Cutting an 11-site piece of the triangular lattice into fragments: lower bounds in the Hubbard model

The sites, with one orbital each, lie on a triangular grid:

 1   2   3   4
   5       6   7
 8   9      10  11

The 16 nearest-neighbour bonds are 1–2–3–4, 6–7, 8–9, 10–11, 1–5, 2–5, 3–6, 4–6, 4–7, 5–8, 5–9, 6–10, 7–10 and 7–11. The Hamiltonian is H = −t Σ hᵢⱼ + U Σ nᵢ↑nᵢ↓, where hᵢⱼ = Σσ (c†ᵢσ cⱼσ + h.c.) hops along a bond. Here t = 1 and U = 12, so energies are in units of t.

We bound E₀, the lowest energy of this finite lattice model with 13 electrons, using interacting pieces of at most six sites.

Bounds are rounded outwards (lower ones down, upper ones up, after a tiny safety margin that can shift even round values). Gaps and percentages come from the printed numbers.

From above, the best determinant found, with Sᶻ = 7/2, gives 18.037 and a Lanczos vector of spin 1/2 over 152,460 determinants gives E₀ ≤ 17.067, with a hopping energy of −8.35. For a lower bound, put xᵢ = nᵢ − 1 and qᵢ = xᵢ²/2. Since Σxᵢ = 2, the on-site terms equal 12Σqᵢ + 12, and any multiple μ(Σxᵢ − 2) can be subtracted. If H is cut into pieces, E₀ is at least the sum of their lowest eigenvalues, each taken over all electron numbers N and spins S (Anderson's bound).

Start with the bonds. Each term is shared equally among those of the 16 pieces that contain it. Here μ = 5.4, which leaves a constant of 22.8. Like pieces share a row.

piece | how many | N, S | energy ≥
−h₁₂ + 6q₁ + 4q₂ − 2.7x₁ − 1.8x₂ | 2 | 3, 1/2 | −0.752
−h₁₅ + 6q₁ + 3q₅ − 2.7x₁ − 1.35x₅ | 4 | 2, 0 | −0.807
−h₂₃ + 4(q₂ + q₃) − 1.8(x₂ + x₃) | 2 | 2, 0 | −0.829
−h₂₅ + 4q₂ + 3q₅ − 1.8x₂ − 1.35x₅ | 6 | 2, 0 | −0.916
−h₆₇ + 3(q₆ + q₇) − 1.35(x₆ + x₇) | 1 | 2, 0 | −1.001
−h₈₉ + 6(q₈ + q₉) − 2.7(x₈ + x₉) | 1 | 3, 1/2 | −0.701

So E₀ ≥ 22.8 − 2×0.752 − 4×0.807 − 2×0.829 − 6×0.916 − 1.001 − 0.701 = 9.212. The pieces' ground states disagree: ⟨q₂⟩ is 0.073 in {2, 3} but 0.262 in {1, 2} (the symmetry-averaged trial state has 0.106). Moving a little of a term to the piece where it contributes the higher energy raises the sum.

The next table tunes the shares, then adds a free-electron piece that spans the whole graph (its minimum is −Σ|one-electron levels|), and then lets overlapping pieces trade terms Sᵢ·Sⱼ, xᵢxⱼ and longer hops that cancel in the sum. Each entry has its own tuned μ. A piece that lies inside a larger one is dropped.

pieces | how many | sites in each | equal | tuned | free piece | trades | gap/hopping energy | seconds
bonds | 16 | 2 | 9.271 | 9.490 | 12.502 | 12.502 | 55% | 1.5
stars (a site and its neighbours) | 5 | 4–5 | 16.012 | 16.378 | 16.378 | 16.432 | 7.6% | 4.0
connected triples | 22 | 3 | 13.163 | 15.683 | 15.683 | 15.720 | 16% | 7.3
connected sets of four | 27 | 4 | 14.255 | 16.233 | 16.233 | 16.328 | 8.9% | 24
bonds with all their neighbours | 4 | 6 | 16.386 | 16.848 | 16.848 | 16.874 | 2.3% | 17

For the bonds with all their neighbours, the three steps remove 68%, 0% and 4% of the equal shares' gap.

Here is a whole certificate on the bonds with all their neighbours, with the shares from the column “tuned” rounded. Here μ = 4.88, which leaves a constant of 21.76. A piece's slack is its mean in the trial state less its bound.

piece | copies | N, S | energy ≥ | slack
−0.28(h₁₂ + h₁₅) − 0.38h₂₃ − 0.23h₂₅ − 0.14h₃₄ − 0.19h₃₆ − 0.07h₄₆ + 3.81q₁ + 4.04q₂ + 3.4q₃ + 0.47q₄ + 1.26q₅ + 0.7q₆ − 1.48x₁ − 1.57x₂ − 1.18x₃ − 0.17x₄ − 0.47x₅ − 0.27x₆ | 1 | 7, 3/2 | −0.458 | 0.065
−0.72(h₁₂ + h₁₅) − 0.49h₂₃ − 0.77h₂₅ − (h₅₈ + h₅₉ + h₈₉) + 8.19q₁ + 7.21q₂ + 2.54q₃ + 10.74q₅ + 12(q₈ + q₉) − 3.4x₁ − 2.96x₂ − 1.24x₃ − 4.41x₅ − 4.88(x₈ + x₉) | 1 | 7, 1/2 | −1.868 | 0.052
−0.13h₂₃ − 0.17(h₃₄ + h₃₆) − 0.1h₄₆ − 0.11h₄₇ − 0.09h₆₇ − 0.07h₆,₁₀ − 0.04h₇,₁₀ + 0.75q₂ + 2.03q₃ + 1.58q₄ + 1.37q₆ + 0.59q₇ + 0.52q₁₀ − 0.35x₂ − 0.69x₃ − 0.61x₄ − 0.55x₆ − 0.25(x₇ + x₁₀) | 1 | 8, 0 | −0.272 | 0.039
−0.69h₃₄ − 0.64h₃₆ − 0.83h₄₆ − 0.89h₄₇ − 0.91h₆₇ − 0.93h₆,₁₀ − 0.96h₇,₁₀ − (h₇,₁₁ + h₁₀,₁₁) + 4.03q₃ + 9.95q₄ + 9.93q₆ + 11.41q₇ + 11.48q₁₀ + 12q₁₁ − 1.77x₃ − 4.1x₄ − 4.06x₆ − 4.63(x₇ + x₁₀) − 4.88x₁₁ | 1 | 7, 1/2 | −2.318 | 0.067

So E₀ ≥ 21.76 − 0.458 − 1.868 − 0.272 − 2.318 = 16.844. The slacks add up to 0.223, which is this certificate's gap, and 30% of that lies in the piece on {3, 4, 6, 7, 10, 11}. The best entry in the table of all the cuts gives 16.874 ≤ E₀ ≤ 17.067.